Thermal magnetization of the spin-½ transverse-field Ising ferromagnet on the diamond lattice with two types of bond at T = 12

The infinite diamond lattice has sites A and B in each cell (x,y,z). With a bare letter meaning cell 0, the bonds of type 1 are the translates of A–B and A–B(−1,0,0); those of type 2 are the translates of A–B(0,−1,0) and A–B(0,0,−1). Each site has Pauli matrices X, Y, Z, and H is the sum of −XᵢXⱼ over bonds of type 1, −2 XᵢXⱼ over bonds of type 2 and −Zᵢ over sites. Bound ⟨Z₁⟩, where spin 1 is on A, in any equilibrium state at temperature T = 12 that has all of H's symmetries.

Bounds are rounded outwards (lower ones down, upper ones up), unless marked "about". Gaps come from the printed numbers.

In equilibrium no local operator a can lower the free energy, which gives the energy–entropy balance ⟨a†[H,a]⟩/T ≥ ⟨a†a⟩ ln(⟨a†a⟩/⟨aa†⟩). The right side is convex, and so at least its tangent (1 + t)⟨a†a⟩ − c⟨aa†⟩ whenever c ≥ eᵗ.

Number the nearby sites 2 = B(0,−1,0), 3 = B, 4 = B(−1,0,0), 5 = B(0,0,−1), 6 = A(0,−1,0), 7 = A(1,−1,0), 8 = A(0,−1,1). Then [H, X₁] = −2iY₁ and [H, Z₁] = 2iY₁X₃ + 2iY₁X₄ + 4iY₁X₂ + 4iY₁X₅, and so on. Symmetry, with complex conjugation, reduces the averages needed below to m₁ = ⟨Z₁⟩, m₂ = ⟨X₁X₂⟩ and m₃ = ⟨X₁X₃⟩. Each inequality is scaled to whole numbers.

For a lower bound:
a = X₁X₂ has ⟨a†a⟩ = 1, ⟨aa†⟩ = 1 and ⟨a†[H,a]⟩ = 4m₁, and with t = 0, c = 1 gives m₁ ≥ 0.
So m₁ ≥ 0.

For an upper bound:
a = X₂ − iY₂ has ⟨a†a⟩ = 2 + 2m₁, ⟨aa†⟩ = 2 − 2m₁ and ⟨a†[H,a]⟩ = 4 + 4m₁ + 8m₂ + 4m₃, and with t = 1/2, c = 5/3 gives 2 − 18m₁ + 2m₂ + m₃ ≥ 0.
As no m exceeds 1 in size, m₁ ≤ 5/18, about 0.278.

Imposing this for every a on k connected sites, at 12 equally spaced t up to ±0.55, with stationarity and positive density matrices on k + 1 sites, is a semidefinite program. Gaps are relative to the last interval's midpoint, 0.0830.
k | shapes of k sites | unknown averages | m₁ ≥ | m₁ ≤ | gap | time
1 | 1 | 7 | 0.040 | 0.158 | 142% | 0.1 s
2 | 2 | 33 | 0.064 | 0.108 | 53% | 0.3 s
3 | 3 | 299 | 0.070 | 0.096 | 31% | 5 s

At k = 3, the range is [−0.808, 0.808] without the balance inequalities, [0.070, 0.172] with only the negative t, [0.061, 0.096] with only the positive t, and [0.067, 0.098] with four t up to ±0.45. Leaving out stationarity gives [0.067, 0.099]. At other temperatures, with the t spaced to suit, it is [0.019, 0.022] at T = 48, [0.038, 0.045] at T = 24, [0.114, 0.210] at T = 6 and [0.144, 0.398] at T = 3.